Bazley's bounds for two particles in a three-dimensional trap, with inverse-quartic repulsion

Two particles in ℝ³ have H = ½(p₁² + p₂² + r₁² + r₂²) + V in oscillator units, with V = 30/r⁴ at distance r. E is the lowest level with relative angular momentum 2 (as for bosons) and an unexcited centre of mass.

Bounds are rounded outwards (lower ones down, upper ones up); a tiny safety margin can shift even round values. Gaps and other percentages come from the printed numbers.

Write the state as f(r) times the free r² exp(−r²/4). On f, H = 5 + K + V, and means ⟨…⟩ have the weight r⁶ exp(−r²/2). Here Krᵏ = k rᵏ − k(k + 5) rᵏ⁻², so Kr² = −14 + 2r². ⟨Krᵏ⟩ = 0 gives ⟨r⁻⁴⟩ = 1/15, ⟨r⁻²⟩ = 1/5, ⟨r²⟩ = 7, ⟨r⁴⟩ = 63, ⟨r⁶⟩ = 693 and ⟨r⁸⟩ = 9009.

K has eigenfunctions f₀ = 1 and f₁ = 1 − (1/7)r², at 0 and 2, and ⟨f₁²⟩ = ⟨1 − (2/7)r² + (1/49)r⁴⟩ = 1 − 2 + 9/7 = 2/7. If P projects on the first n, Schwarz's inequality gives Bazley's V ≥ P(PV⁻¹P)⁻¹P. K plus this smaller operator is an n × n matrix with all other levels untouched, so its levels are lower bounds. V⁻¹ = r⁴/30 needs
⟨f₀|r⁴|f₀⟩ = ⟨r⁴⟩ = 63
⟨f₀|r⁴|f₁⟩ = ⟨r⁴ − (1/7)r⁶⟩ = 63 − 99 = −36
⟨f₁|r⁴|f₁⟩ = ⟨r⁴ − (2/7)r⁶ + (1/49)r⁸⟩ = 63 − 198 + 1287/7 = 342/7.
Normalized, V⁻¹ ≈ [[2.100, −2.245], [−2.245, 5.700]], which is inverted before rounding.
n = 1 gives the level 30/63 ≈ 0.476 < 2, so E − 5 ≥ 0.476.
For n = 2, inverting and adding K gives [[0.8225, 0.3240], [0.3240, 2.3030]], with lowest eigenvalue 1.56275 − √(0.74025² + 0.3240²) ≈ 0.755 < 4, so E − 5 ≥ 0.754.

From above, ⟨1/r⁴ − (1/7)/r²⟩ = 1/15 − 1/35 = 4/105 and ⟨1/r⁴ − (2/7)/r² + 1/49⟩ = 1/15 − 2/35 + 1/49 = 22/735 give the Ritz matrix [[2.000, 2.138], [2.138, 5.143]], with lowest eigenvalue 3.5715 − √(1.5715² + 2.138²) ≈ 0.918. Here are the bounds on E − 5, with gaps relative to V's shift of this level, about 0.883.
n | lower | upper | gap
1 | 0.476 | 2.001 | 173%
2 | 0.754 | 0.918 | 19%
4 | 0.871 | 0.885 | 1.6%
8 | 0.8829 | 0.8841 | 0.14%
16 | 0.88311 | 0.88335 | 0.027%
32 | 0.8832676 | 0.8832735 | 0.00067%
The last step divides the gap by 0.027/0.00067 ≈ 40, and 84% of the rest is the lower bound's, measured from the middle of the final enclosure. Inner projections and Rayleigh–Ritz on 24 powers of r, odd ones included (0.21 s), give 0.8832725790 ≤ E − 5 ≤ 0.8832725852. Altogether 5.8832725790 ≤ E ≤ 5.8832725852.